Casimir bounds for Fe₈ as a ring of 8 with second-neighbour bonds

All 8 sites are Fe³⁺ (s = 5/2). H = Σ J Sᵢ·Sⱼ over 16 bonds (model values, cm⁻¹):
J = 10 on 1–2, 1–3, 1–7, 1–8, 2–3, 2–4, 2–8, 3–4, 3–5, 4–5, 4–6, 5–6, 5–7, 6–7, 6–8, 7–8
Bound E₀, the lowest of its 1,679,616 energies, by splitting H into solvable pieces.

Bounds are rounded outwards (lower ones down, upper ones up). Gaps, the slack and its shares come from the printed numbers.

If H is a sum of pieces, E₀ is at least the sum of their lowest eigenvalues. S(A) sums the spins on the sites A, so S(A)² = Σ s(s+1) + 2Σ Sᵢ·Sⱼ. Two such spins of sizes a and b, coupled to c (written a ⊗ b → c), have S(A)·S(B) = [c(c+1) − a(a+1) − b(b+1)]/2. Images are under the 16 symmetries generated by (1 2)(3 8)(4 7)(5 6) and (1 8 7 6 5 4 3 2).

Minimizing each bond, E₀ ≥ −16×10×(5/2)×(5/2 + 1) = −1400. That would need S₁·S(2,3,7,8) = −4×8.75 = −35, below its minimum −27.5.

A star is a site with some of its neighbours. A linear program shares the couplings among stars:
  5 S₁·S(2,3,7,8) ≥ −5×(5/2)×(10 + 1) = −137.5 [8 images]
Pairs in several pieces get their full J: 2×5 = 10 on 1–2, 1–3 (and pairs equivalent by symmetry). So E₀ ≥ −8×137.5 = −1100. No weights do better: ⟨Sᵢ·Sⱼ⟩ = −7.5 on 1–2, 1–8, 2–3, 3–4, 4–5, 5–6, 6–7, 7–8; −6.25 on 1–3, 1–7, 2–4, 2–8, 3–5, 4–6, 5–7, 6–8 obeys all such inequalities at this energy. But it makes S(1,2,3)² = 26.25 + 2×(−2×7.5 − 6.25) = −16.25, below its minimum 0.75.

Adding triangles:
  2.5 S₁·S(3,7) ≥ −2.5×(5/2)×(5 + 1) = −37.5 [8 images]
  2.5 S(1,2,3)² ≥ 2.5×(1/2)×(3/2) = 1.875 [8 images]
Pairs in several pieces get their full J: 2×5 = 10 on 1–2; 5 + 2×2.5 = 10 on 1–3 (and pairs equivalent by symmetry). Subtract the squares' s(s+1) terms, 60×8.75 = 525. So E₀ ≥ −8×37.5 + 8×1.875 − 525 = −810. Bicliques such as S(1,2)·S(3,8) gain nothing.

S(A)², S(B)² and S(A)·S(B) commute, so mixed pieces are solvable too, bonded or not:
  2.9 S₁·S(2,3,7,8) + 0.6 S(2,3,7,8)² is least at 5/2 ⊗ 6 → 7/2: 2.9×(−17.5) + 0.6×42 = −25.55 [8 images]
  −1.2 S₁·S(4,5,6) + 0.45 S(4,5,6)² is least at 5/2 ⊗ 5/2 → 5: −1.2×6.25 + 0.45×8.75 = −3.5625 [8 images]
  1.05 S₁·S(3,7) ≥ −1.05×(5/2)×(5 + 1) = −15.75 [8 images]
Pairs in several pieces get their full J: 2×2.9 + 2×1.2 + 2×0.9 = 10 on 1–2; 2×2.9 + 1.2 + 2×1.05 + 0.9 = 10 on 1–3; 2×1.2 − 2×1.2 = 0 on 1–4, 1–5 (and pairs equivalent by symmetry). Subtract the squares' s(s+1) terms, 30×8.75 = 262.5. So E₀ ≥ −8×25.55 − 8×3.5625 − 8×15.75 − 262.5 = −621.4.

Any state's mean energy bounds E₀ from above. A collinear state with 2, 3, 6, 7 down frustrates 1–8, 2–3, 4–5, 6–7 and gives −12×62.5 + 4×62.5 = −500. In a coupled state Sᵢ acts as gᵢS(A) (projection theorem), with g = 1 at first. Joining A to B adds the energy K times the product S(A)·S(B), where K = Σ J gᵢgⱼ over the bonds between them:
  Align S(1,5) to 5: g = 1/2.
  Align S(2,6) to 5: g = 1/2.
  Align S(3,7) to 5: g = 1/2.
  Align S(4,8) to 5: g = 1/2.
  S(2,6) with S(4,8), 5 ⊗ 5 → 0: product (0 − 30 − 30)/2 = −30, K = 4×10×(1/2)×(1/2) = 10, energy −300.
  S(1,5) with S(3,7), 5 ⊗ 5 → 0: product (0 − 30 − 30)/2 = −30, K = 4×10×(1/2)×(1/2) = 10, energy −300.
So E₀ ≤ −2×300 = −600, with S = 0.

method | certified E₀ | relative gap to −608.54
16 bonds | ≥ −1400.00 | 130%
+ 88 stars | ≥ −1100.00 | 81%
+ 8 triangles | ≥ −810.00 | 33%
+ 10 bicliques | ≥ −810.00 | 33%
24 pieces as above | ≥ −621.40 | 2.1%
best mixed pieces found (<0.1 s) | ≥ −620.84 | 2.0%
SDP, ⟨O†O⟩ ≥ 0 for O linear in the spins (4 moments, <0.1 s) | ≥ −700.01 | 15%
SDP, O quadratic (42 moments, <0.1 s) | ≥ −612.53 | 0.66%
collinear | ≤ −500.00 | 18%
coupled | ≤ −600.00 | 1.4%
matrix-product state (80 multiplets kept, S = 0, 2 s) | ≤ −608.54 | 0

Uncertified ⟨Sᵢ·Sⱼ⟩, averaged over images, in the matrix-product state (coupled state in brackets): −0.26 (0.00) on 1–2, −7.35 (−7.50) on 1–3. The last split's slack, −608.54 + 621.4 = 12.86, divides among its pieces by how far their means in that state (from unrounded correlations) exceed their minima:
piece | mean | minimum | share with images
2.9 S₁·S(2,3,7,8) + 0.6 S(2,3,7,8)² | −24.80 | −25.55 | 47%
−1.2 S₁·S(4,5,6) + 0.45 S(4,5,6)² | −3.02 | −3.5625 | 34%
1.05 S₁·S(3,7) | −15.43 | −15.75 | 20%
Rounding makes the shares total 101%.